A parabolic quantum dot with Dresselhaus coupling in a magnetic field

An electron in the continuum plane has H = ½π² + 4.5r² + 1.25(σ_xπ_x − σ_yπ_y) − 0.1σ_z, with π = p + 1.25(−y, x) for a field B = 2.5, Pauli matrices σ and ħ = m = e = 1. Enclose E, the lowest level with J = L_z − σ_z/2 = 3/2.

Bounds, including intermediate ones, are rounded outwards (lower ones down, upper ones up). Relative gaps and percentages come from the printed numbers.

The Fock–Darwin frequencies are Ω = √(9 + 1.5625) = 3.25 and Ω ± B/2 = 4.5 and 2. With n₊ and n₋ circular quanta, L_z = n₊ − n₋ and the energy is 3.25 + 4.5n₊ + 2n₋ − 0.1σ_z. The coupling raises n₊ while turning ↓ to ↑, with the squared element (1.25·4.5)²(n₊ + 1)/3.25 = (2025/208)(n₊ + 1), and raises n₋ while turning ↑ to ↓, with (25/13)(n₋ + 1). The sector is a chain with energies aᵢ and bonds bᵢ from i to i + 1:
i | n₊, n₋, spin | aᵢ | bᵢ²
0 | 1, 0, ↓ | 7.85 | 2025/104
1 | 2, 0, ↑ | 12.15 | 25/13
2 | 2, 1, ↓ | 14.35 | 6075/208
3 | 3, 1, ↑ | 18.65 | 50/13
4 | 3, 2, ↓ | 20.85 | 2025/52
5 | 4, 2, ↑ | 25.15 | 75/13
6 | 4, 3, ↓ | 27.35 | 10125/208
7 | 5, 3, ↑ | 31.65 | 100/13

Read as a gauge field, the coupling costs 1.5625, and the diamagnetic inequality gives H ≥ 3 − 1.5625 − 0.1 = 1.3375. Completing a square on each mode instead leaves 3.25 + 0.1 − 225/104 for ↓ and 3.25 − 0.1 − 25/26 for ↑, so H ≥ 617/520.

Cutting the chain gives upper bounds. For lower bounds, Cauchy–Schwarz trades each bond b of the tail for shifts −w and −b²/w of its two sites. If the tail then stays above ε, there are at most as many levels below ε as negative pivots dᵢ = aᵢ − ε − bᵢ²/dᵢ₊₁.

Keep 3 sites, with w alternating between 2.2 and 0.3 from b₂ on. Site 3 becomes 18.65 − 0.3 − (6075/208)/2.2 ≥ 5.074, and site 4 becomes 20.85 − 2.2 − (50/13)/0.3 ≥ 5.829. Every two sites these rise by 2.1 and 0.090. At ε = 5.014:
  d₂ = 9.336 − 2.2 ≈ 7.136
  d₁ = 7.136 − (25/13)/7.136 ≈ 6.86651
  d₀ = 2.836 − (2025/104)/6.86651 ≈ 0.00033
With no negative pivots, E ≥ 5.014. The plain cut at ε = 5.033 has
  d₂ = 9.317
  d₁ = 7.117 − (25/13)/9.317 ≈ 6.9106
  d₀ = 2.817 − (2025/104)/6.9106 ≈ −0.00058
With one negative pivot, E ≤ 5.033.

Keep 6 sites, with w alternating between 0.3 and 1.9 from b₅ on. Site 6 becomes 27.35 − 1.9 − (75/13)/0.3 ≥ 6.2192307, and site 7 becomes 31.65 − 0.3 − (10125/208)/1.9 ≥ 5.7300607. Every two sites these rise by 0.090 and 1.4. At ε = 5.0143796:
  d₅ = 20.1356204 − 0.3 ≈ 19.83562
  d₄ = 15.8356204 − (2025/52)/19.83562 ≈ 13.872369
  d₃ = 13.6356204 − (50/13)/13.872369 ≈ 13.35836755
  d₂ = 9.3356204 − (6075/208)/13.35836755 ≈ 7.149220703
  d₁ = 7.1356204 − (25/13)/7.149220703 ≈ 6.866629275
  d₀ = 2.8356204 − (2025/104)/6.866629275 ≈ 0.000000030
With no negative pivots, E ≥ 5.0143796. The plain cut at ε = 5.0143807 has
  d₅ = 20.1356193
  d₄ = 15.8356193 − (2025/52)/20.13562 ≈ 13.901618
  d₃ = 13.6356193 − (50/13)/13.901618 ≈ 13.3589498
  d₂ = 9.3356193 − (6075/208)/13.3589498 ≈ 7.1493149
  d₁ = 7.1356193 − (25/13)/7.1493149 ≈ 6.866631719
  d₀ = 2.8356193 − (2025/104)/6.866631719 ≈ −0.000000061
With one negative pivot, E ≤ 5.0143807.

In exact arithmetic, with gaps relative to the oscillator energy 3.25:
sites | first w | lower | upper | relative gap | seconds
1 | 2.9 | 4.9 | 7.9 | 0.92 | 0.03
2 | 0.3 | 5.005 | 5.092 | 0.027 | 0.05
3 | 2.2 | 5.014 | 5.033 | 0.0058 | 0.05
4 | 0.3 | 5.01433 | 5.01486 | 1.6e-4 | 0.05
5 | 2 | 5.014378 | 5.014441 | 1.9e-5 | 0.04
6 | 0.3 | 5.0143796 | 5.0143807 | 3.4e-7 | 0.05
8 | 0.3 | 5.0143796853 | 5.0143796864 | 3.4e-10 | 0.05

The eigenstate's weights on sites 0 to 5 are about 0.6988, 0.2885, 0.0108, 0.0018, 3.6e-5 and 3.5e-6 (uncertified). They give ⟨σ_z⟩ ≈ −0.419. Second-order perturbation theory from site 0 gives 7.85 − (2025/104)/4.3 ≈ 3.322, which is below the best lower bound by 52% of 3.25.

The lowest level at six values of J:
J | without the coupling | lower | upper
3/2 | 7.85 | 5.01437 | 5.01438
1/2 | 3.35 | 1.64592 | 1.64593
−1/2 | 3.15 | 2.11510 | 2.11511
−3/2 | 5.15 | 3.58300 | 3.58301
−5/2 | 7.15 | 5.16791 | 5.16792
−7/2 | 9.15 | 6.81481 | 6.81482
Of these, J = 1/2 is the lowest. Any other J has n₊ ≥ 2 or n₋ ≥ 4, so its quanta carry at least 8. Completing squares with a share 0.5 of that energy absorbs the coupling, and leaves at least 3.25 + 0.5·8 + min(0.1 − (225/104)/0.5, −0.1 − (25/26)/0.5) ≥ 3.023, so J = 1/2 is the ground state.